Two-electron density-matrix bounds for H₃SiSH, (8e, 8o)

The model geometry is Cs, with these bond lengths in Å: Si–S 2.15; Si–H1, Si–H3 1.49; Si–H2 1.49; S–H4 1.35. Angles: H2–Si–S 105°, H1–Si–S 112°, H4–S–Si 96°. Dihedrals: H1–Si–S–H4 61°, H2–Si–S–H4 180°. H is the Coulomb Hamiltonian of 8 electrons in the 8 natural orbitals of a ¹A′ CASSCF/cc-pVDZ solution, with 13 inner orbitals (10 a′, 3 a″) kept full. This finite model is defined by its integrals in double precision, and its lower bounds say nothing about the continuum.

Orbitals (Cs labels; main atomic weights):
1 (a′): σ(Si–S, Si–H); Si 3s 48%, H1/H3 1s 28%
2 (a′): σ(Si–S); S 3p 65%, Si 3p 22%
3 (a′): σ(Si–H2); H2 1s 41%, Si 3p 41%
4 (a″): σ(Si–H1, Si–H3); H1/H3 1s 59%, Si 3p 38%
5 (a′): σ*(Si–S, Si–H); Si 3s 45%, H1/H3 1s 30%
6 (a′): σ*(Si–H2); Si 3p 48%, H2 1s 31%, non-valence 11%
7 (a″): σ*(Si–H1, Si–H3); Si 3p 50%, H1/H3 1s 39%
8 (a′): σ*(Si–S, Si–H); Si 3p 43%, H1/H3 1s 15%, non-valence 22%

The determinant Φ with occupations |22220000⟩ lies at −688.8104 hartree. E is H's lowest singlet eigenvalue, in millihartree (mEh) from there, and −E will be called the correlation energy. How closely does each positivity condition bound E, and what does it forbid?

Energy bounds are rounded outwards (lower ones down, upper ones up). The gaps and percentages that follow come from the printed numbers, and are rounded down where marked ≥.

⟨H⟩ is linear in the one- and two-electron density matrices (the moments), so its minimum under conditions that every state obeys is a lower bound, here certified in interval arithmetic. The minimizing moments are called the optimum. With annihilators a, occupations n = a†a and their total N, ⟨B†B⟩ ≥ 0 for any linear combination B of monomials aa (D), a†a† (Q) or a†a (G). For aaa (T1) or a†aa (T2), the three-electron terms cancel in ⟨B†B + BB†⟩ ≥ 0. The moments are spin-invariant, and obey the sum rules ⟨X(N − 8)⟩ = ⟨XS_z⟩ = 0 for X = 1 or a†a. So the 8 electrons form 10 singlet and 18 triplet pairs, as do the 8 holes. The 616 distinct moments fill blocks of these sizes.
operators | A′ | A″
D, Q, spin 0 | 24 | 12
D, Q, spin 1 | 16 | 12
G, spin 0 | 40 | 24
G, spin 1 | 40 | 24
T1, spin 1/2 | 94 | 74
T1, spin 3/2 | 26 | 30
T2, spin 1/2 | 288 | 224
T2, spin 3/2 | 120 | 104

H couples Φ by V = 87 mEh to a function with occupations |12211010⟩ that lies Δ = 1762 above it, so those two alone reach about Δ/2 − √(V² + Δ²/4) = −4.3. Full CI (924 ¹A′ functions) gives a state Ψ with the leading weights |22220000⟩ 0.961, |12211010⟩ 0.0036, |22020200⟩ 0.0031, |22200020⟩ 0.0026, |22202000⟩ 0.0023, |22111010⟩ 0.0021 and occupations 1.986, 1.979, 1.978, 1.977, 0.029, 0.019, 0.016, 0.015. Ψ proves E ≤ −53.4179 and is numerically exact, so a lower bound's gap to that is its own slack. Among cheaper upper bounds, CISD (87 functions) gives −51.85, CISDT (299 functions) gives −52.00 and CISDTQ (625 functions) gives −53.4018.

In the ladder, Pauli caps each spin orbital at one electron. An eigenvalue is the least value of a condition's mean square over B with coefficients of norm 1, and the last column has those below −10⁻⁵ of the next two conditions, at each optimum.
conditions | E ≥ | gap | gap over −E | seconds | eigenvalues
D | −2143 | 2089.5821 | 3912% | 0.3 | Q −2.9, G −12
D+Pauli | −1533 | 1479.5821 | 2770% | 0.3 | Q −1.0, G −5.3
DQ | −127.1 | 73.6821 | 138% | 0.5 | G −0.49, T1 −0.059
DG | −62.42 | 9.0021 | 17% | 0.6 | Q −0.023, T1 −0.020
DQG | −60.47 | 7.0521 | 13% | 0.8 | T1 −0.0061, T2 −0.010
DQG+T1 | −54.505 | 1.0871 | 2.0% | 1.6 | T2 −0.0011
DQG+T2 | −53.4558 | 0.0379 | 0.071% | 10 | –
DQG+T1+T2 | −53.4558 | 0.0379 | 0.071% | 11 | –

D alone lets orbital 1 [σ(Si–S, Si–H)] hold 3.83 electrons, and Pauli closes 29% of the D gap.

The D+Pauli optimum violates Q, for example on orbital 4 [σ(Si–H1, Si–H3)]. For B = a†₄↑a†₄↓, B†B = (1−n₄↑)(1−n₄↓) = 1 − n₄↑ − n₄↓ + n₄↑n₄↓ has the mean 0.007 in Ψ, but −0.745 in that optimum. In all, Q closes 95% of the D+Pauli gap. Imposing this inequality alone gives E ≥ −1526, or 0.5% of the gain from Q.

The DQ optimum violates G, for example on orbitals 1 [σ(Si–S, Si–H)] and 4 [σ(Si–H1, Si–H3)]. Take B₁ = a†₁↑a₄↓ and B₂ = a†₄↑a₁↓.
rounded mean of | Ψ | DQ
B₁†B₁ = (1−n₁↑)n₄↓ = n₄↓ − n₁↑n₄↓ | 0.005 | −0.004
B₂†B₂ = n₁↓(1−n₄↑) = n₁↓ − n₁↓n₄↑ | 0.009 | −0.004
B₁†B₂ = a†₄↓a₁↑a†₄↑a₁↓ = −a†₄↑a†₄↓a₁↓a₁↑ | −0.003 | −0.014
The last column's −0.004 for B₁ is already impossible, and the cross term makes it worse. For B = B₁ + B₂, ⟨B†B⟩ = −0.004 − 0.004 − 2×0.014 = −0.036, against 0.008 in Ψ. In all, G closes 90% of the DQ gap. Imposing this 2×2 block alone gives E ≥ −125.6, or 2.3% of the gain from G. All of G on these 2 orbitals gives E ≥ −124.8, or 3.5% of that gain.

The DG optimum violates Q, for example on orbitals 2 [σ(Si–S)], 3 [σ(Si–H2)] and 4 [σ(Si–H1, Si–H3)]. Take B₁ = a†₂↑a†₂↓, B₂ = a†₃↑a†₃↓ and B₃ = a†₄↑a†₄↓.
rounded mean of | Ψ | DG
B₁†B₁ = (1−n₂↑)(1−n₂↓) = 1 − n₂↑ − n₂↓ + n₂↑n₂↓ | 0.008 | 0.008
B₂†B₂ = (1−n₃↑)(1−n₃↓) = 1 − n₃↑ − n₃↓ + n₃↑n₃↓ | 0.007 | 0.007
B₃†B₃ = (1−n₄↑)(1−n₄↓) = 1 − n₄↑ − n₄↓ + n₄↑n₄↓ | 0.007 | 0.006
B₁†B₂ = a₂↓a₂↑a†₃↑a†₃↓ = a†₃↑a†₃↓a₂↓a₂↑ | 0.001 | −0.007
B₁†B₃ = a₂↓a₂↑a†₄↑a†₄↓ = a†₄↑a†₄↓a₂↓a₂↑ | 0.001 | −0.008
B₂†B₃ = a₃↓a₃↑a†₄↑a†₄↓ = a†₄↑a†₄↓a₃↓a₃↑ | 0.002 | −0.005
For B = B₁ + B₂ + B₃, the last column gives ⟨B†B⟩ = 0.008 + 0.007 + 0.006 − 2×0.007 − 2×0.008 − 2×0.005 = −0.019, against 0.030 in Ψ. In all, Q closes 22% of the DG gap. Imposing this 3×3 block alone gives E ≥ −62.37, or 2.6% of the gain from Q. All of Q on these 3 orbitals gives E ≥ −62.37, or 2.6% of that gain.

The DQG optimum violates T1, for example on orbitals 1 [σ(Si–S, Si–H)], 4 [σ(Si–H1, Si–H3)], 5 [σ*(Si–S, Si–H)], 7 [σ*(Si–H1, Si–H3)] and 8 [σ*(Si–S, Si–H)]. Take B₁ = a₈↑a₅↑a₄↓ and B₂ = a₈↑a₇↑a₁↓ (braces are anticommutators).
rounded mean of | Ψ | DQG
{B₁†, B₁} = n₄↓n₅↑n₈↑ + (1−n₄↓)(1−n₅↑)(1−n₈↑) = 1 − n₄↓ − n₅↑ − n₈↑ + n₄↓n₅↑ + n₄↓n₈↑ + n₅↑n₈↑ | 0.0050 | 0.0043
{B₂†, B₂} = n₁↓n₇↑n₈↑ + (1−n₁↓)(1−n₇↑)(1−n₈↑) | 0.0042 | −0.0003
{B₁†, B₂} = [n₈↑ + (1−n₈↑)]a†₄↓a†₅↑a₇↑a₁↓ = a†₄↓a†₅↑a₇↑a₁↓ | −0.0029 | −0.0028
The last column's −0.0003 for B₂ is already impossible, and the cross term makes it worse. For B = B₁ + 2B₂, ⟨B†B + BB†⟩ = 0.0043 − 4×0.0003 − 4×0.0028 = −0.0081, against 0.0102 in Ψ. In all, T1 closes 85% of the DQG gap. Imposing this 2×2 block alone gives E ≥ −60.41, or 1.0% of the gain from T1. All of T1 on these 5 orbitals gives E ≥ −59.80, or 11% of that gain.

The DQG optimum violates T2, for example on orbitals 1 [σ(Si–S, Si–H)] and 5 [σ*(Si–S, Si–H)]. For B = a†₁↓a₅↑a₁↑, {B†, B} = n₁↑(1−n₁↓)n₅↑ + (1−n₁↑)n₁↓(1−n₅↑) = n₁↓ − n₁↑n₁↓ + n₁↑n₅↑ − n₁↓n₅↑ has the mean 0.0040 in Ψ, but −0.0012 in that optimum. In all, T2 closes 99.5% of the DQG gap. Imposing this inequality alone gives E ≥ −60.41, or 0.9% of the gain from T2. All of T2 on these 2 orbitals gives E ≥ −60.41, or 0.9% of that gain.

The DQG+T1 optimum violates T2, for example on orbitals 1 [σ(Si–S, Si–H)], 2 [σ(Si–S)], 3 [σ(Si–H2)], 4 [σ(Si–H1, Si–H3)] and 5 [σ*(Si–S, Si–H)]. Take B₁ = a†₅↓a₅↑a₁↑, B₂ = a†₄↓a₄↑a₁↑, B₃ = a†₃↓a₃↑a₁↑ and B₄ = a†₂↓a₂↑a₁↑.
rounded mean of | Ψ | DQG+T1
{B₁†, B₁} = n₁↑n₅↑(1−n₅↓) + (1−n₁↑)(1−n₅↑)n₅↓ = n₅↓ + n₁↑n₅↑ − n₁↑n₅↓ − n₅↑n₅↓ | 0.007569 | 0.006090
{B₂†, B₂} = n₁↑n₄↑(1−n₄↓) + (1−n₁↑)(1−n₄↑)n₄↓ | 0.002459 | 0.002217
{B₃†, B₃} = n₁↑n₃↑(1−n₃↓) + (1−n₁↑)(1−n₃↑)n₃↓ | 0.002172 | 0.001991
{B₄†, B₄} = n₁↑n₂↑(1−n₂↓) + (1−n₁↑)(1−n₂↑)n₂↓ | 0.001383 | 0.001323
{B₁†, B₂} = [n₁↑ + (1−n₁↑)]a†₄↓a†₅↑a₅↓a₄↑ = a†₄↓a†₅↑a₅↓a₄↑ | 0.000250 | 0.000490
{B₁†, B₃} = [n₁↑ + (1−n₁↑)]a†₃↓a†₅↑a₅↓a₃↑ = a†₃↓a†₅↑a₅↓a₃↑ | 0.000176 | 0.000266
{B₁†, B₄} = [n₁↑ + (1−n₁↑)]a†₂↓a†₅↑a₅↓a₂↑ = a†₂↓a†₅↑a₅↓a₂↑ | 0.000339 | 0.000541
{B₂†, B₃} = [n₁↑ + (1−n₁↑)]a†₃↓a†₄↑a₄↓a₃↑ = a†₃↓a†₄↑a₄↓a₃↑ | −0.001609 | −0.001471
{B₂†, B₄} = [n₁↑ + (1−n₁↑)]a†₂↓a†₄↑a₄↓a₂↑ = a†₂↓a†₄↑a₄↓a₂↑ | −0.000716 | −0.000718
{B₃†, B₄} = [n₁↑ + (1−n₁↑)]a†₂↓a†₃↑a₃↓a₂↑ = a†₂↓a†₃↑a₃↓a₂↑ | −0.000430 | −0.000572
For B = B₁ − 3B₂ − 3B₃ − 3B₄, the last column gives ⟨B†B + BB†⟩ = 0.006090 + 9×0.002217 + 9×0.001991 + 9×0.001323 − 6×0.000490 − 6×0.000266 − 6×0.000541 − 18×0.001471 − 18×0.000718 − 18×0.000572 = −0.001611, against 0.007515 in Ψ. In all, T2 closes 97% of the DQG+T1 gap. Imposing this 4×4 block alone gives E ≥ −54.499, or 0.6% of the gain from T2. All of T2 on these 5 orbitals gives E ≥ −54.462, or 4.1% of that gain.

The optima's moments, here and above, are uncertified. In this selection, n with no arrow counts both spins, and S is an orbital's spin.
rounded mean of | Ψ | DQG+T1+T2 | DQG+T1 | DQG | DQ
n₁ | 1.986 | 1.985 | 1.985 | 1.980 | 1.964
n₂ | 1.979 | 1.979 | 1.979 | 1.978 | 1.965
n₃ | 1.978 | 1.978 | 1.977 | 1.976 | 1.965
n₄ | 1.977 | 1.977 | 1.977 | 1.976 | 1.965
n₅ | 0.029 | 0.029 | 0.030 | 0.030 | 0.036
n₆ | 0.019 | 0.019 | 0.019 | 0.022 | 0.035
n₇ | 0.016 | 0.017 | 0.017 | 0.020 | 0.035
n₈ | 0.015 | 0.015 | 0.016 | 0.019 | 0.035
a†₆↑a†₆↓a₃↓a₃↑ | −0.056 | −0.056 | −0.057 | −0.064 | −0.113
a†₇↑a†₇↓a₄↓a₄↑ | −0.052 | −0.052 | −0.053 | −0.059 | −0.125
a†₅↑a†₅↓a₄↓a₄↑ | −0.048 | −0.048 | −0.049 | −0.056 | −0.059
S₅·S₇ | −0.005 | −0.005 | −0.004 | −0.004 | 0.000
S₅·S₈ | −0.004 | −0.004 | −0.004 | −0.004 | −0.003

So −53.4558 ≤ E ≤ −53.4179. CISD provably holds at least 51.85/60.47 ≥ 85.7% of the correlation energy by DQG, and 51.85/53.4558 ≥ 96.9% by DQG+T1+T2.